⁶³Ni in the p3/2–f5/2–p1/2–g9/2 shell model with a surface delta force, spin 1/2

⁶³Ni is modelled as seven neutrons outside an inert ⁵⁶Ni core, in the finite basis of the orbits 1p3/2, 0f5/2, 1p1/2 and 0g9/2 at ε = 0, 0.8, 1.1 and 3.5 MeV. They interact only through the surface delta force −4πA δ(Ω₁₂), with all radial integrals set to 1 and A = 0.25 MeV. Bound E, the lowest of the 480 levels with spin I = 1/2 and either parity.

Bounds are rounded outwards (lower ones down, upper ones up). Gaps come from the printed numbers, and each set of other percentages is rounded to sum to 100%, counting any unlisted rest.

Some diagonal elements of the interaction V, in MeV:
p3/2–p3/2, J = 0, 2: −0.50, −0.10
p3/2–f5/2, J = 1…4: 0, −0.09, 0, −0.29
p3/2–p1/2, J = 1, 2: 0, −0.20
f5/2–f5/2, J = 0, 2, 4: −0.75, −0.17, −0.07
f5/2–p1/2, J = 2, 3: −0.30, 0
p1/2–p1/2, J = 0: −0.25
Between J = 0 pairs in p3/2, f5/2, p1/2, g9/2, V ≈ [−0.50, −0.61, −0.35, −0.79; −0.61, −0.75, −0.43, −0.97; −0.35, −0.43, −0.25, −0.56; −0.79, −0.97, −0.56, −1.25].

Average over all determinants of (p3/2)⁴ (f5/2)³. Pair counts times means of the unrounded V are 6·(−0.167) for p3/2–p3/2, 12·(−0.125) for p3/2–f5/2 and 3·(−0.150) for f5/2–f5/2. With Σε = 2.4, this centroid, taken without regard to spin, is −0.55.

H is the sum over 21 pairs of V + (ε₁ + ε₂)/6, whose lowest eigenvalues are at least −2.201 (J = 0⁺), −0.804 (J = 2⁺), −0.248 (J = 4⁺) and 0.031 (J = 2⁺). So E ≥ 21·(−2.201) ≥ −46.23. By Sasaki's bound one pair state holds at most (7 − 1)/2 = 3 pairs, so filling the multiplets gives E ≥ 3·(−2.201) + 15·(−0.804) + 3·(−0.248) ≥ −19.41.

Minimizing ⟨H⟩ over two-body density matrices that obey necessary conditions gives a lower bound. Coupled to good angular momentum, the matrix has 65 entries, with ⟨I²⟩ = 3/4. D, Q and G require ⟨O†O⟩ ≥ 0 for O = aa, a†a† and a†a, and T1 and T2 require ⟨O†O + OO†⟩ ≥ 0 for a†a†a† and a†a†a, in blocks labelled by the rank and parity of O. Where a row's optimum clearly violates a block not yet imposed, one is named.
conditions | blocks, largest size | E ≥ | gap | violated eigenvalue | time
D | 13, 6 | −27.55 | 2268% | G(1⁺): −2.5 | 30 ms
DQ | 26, 6 | −27.55 | 2268% | G(1⁺): −2.5 | 30 ms
DG | 29, 9 | −2.74 | 92% | Q(0⁺): −0.14 | 40 ms
DQG | 42, 9 | −2.70 | 89% | T2(3/2⁻): −0.047 | 50 ms
+T1 | 63, 16 | −2.70 | 89% | T2(3/2⁻): −0.041 | 0.1 s
+T2 | 88, 50 | −2.59 | 79% | – | 0.9 s
From above, diagonalization in the better parity sector (6,700 states, 0.8 s) gives −1.69. So −2.59 ≤ E ≤ −1.69 MeV, with the lower bound from the +T2 row, whose own certificate isn't printed. Gaps to that upper bound are shares of 1.14 MeV, the trial state's gain below the centroid.

In the trial state, the DQG certificate's squares make up its gap of 1.01 MeV (G 94%, D 5%, Q 1%). Of its 16 G blocks, these matter most. Listed, from unrounded values, are the lowest eigenvalue at the DQ optimum, the MeV lost if the block is dropped, its squares' value in the trial state, and the main transitions in its leading square.
block | eigenvalue | loss | value | transitions
(1⁺) | −2.49 | 2.3 | 0.23 | 87% g9/2→g9/2, 7% f5/2→f5/2
(3⁺) | −2.49 | 0.57 | 0.31 | 96% g9/2→g9/2
(3⁻) | −0.71 | 0.062 | 0.02 | 73% g9/2→p3/2, 23% g9/2→f5/2
(2⁺) | −2.39 | 0.031 | 0.29 | 36% p1/2→p3/2, 23% f5/2→p3/2, 19% p1/2→f5/2
(2⁻) | −1.05 | 0.027 | 0.01 | 95% g9/2→f5/2, 5% f5/2→g9/2
(5⁻) | −0.71 | 0.019 | 0.04 | 37% g9/2→f5/2, 31% g9/2→p1/2, 26% g9/2→p3/2
(4⁻) | −0.71 | 0.012 | 0.05 | 38% g9/2→f5/2, 30% g9/2→p3/2, 26% g9/2→p1/2

The orbits' occupations (uncertified), and the number of pairs in the fullest J = 0 state:
optimum | p3/2 | f5/2 | p1/2 | g9/2 | pairs
DQ | 1.99 | 2.46 | 0.92 | 1.63 | 14.74
DQG | 3.41 | 2.80 | 0.51 | 0.27 | 1.83
+T1 | 3.41 | 2.79 | 0.52 | 0.27 | 1.84
+T2 | 3.40 | 2.80 | 0.55 | 0.26 | 1.85
diagonalization | 3.52 | 2.31 | 1.00 | 0.17 | 1.49

The lowest level of each of these spins, with the same H, has these two lower bounds and upper bound:
I | DQG | +T2 | E ≤
1/2 | −2.70 | −2.59 | −1.69
3/2 | −2.64 | −2.50 | −1.35
5/2 | −2.53 | −2.33 | −1.76
7/2 | −2.37 | −2.08 | −0.93
9/2 | −2.15 | −1.77 | −0.83
11/2 | −1.87 | −1.37 | −0.26
13/2 | −1.52 | −0.90 | 0.53
These figures can't order I = 1/2, 3/2, 7/2 or 9/2 against I = 5/2. Above the I = 5/2 level, I = 11/2 lies at 0.39 to 2.07 and I = 13/2 lies at 0.86 to 2.86 MeV.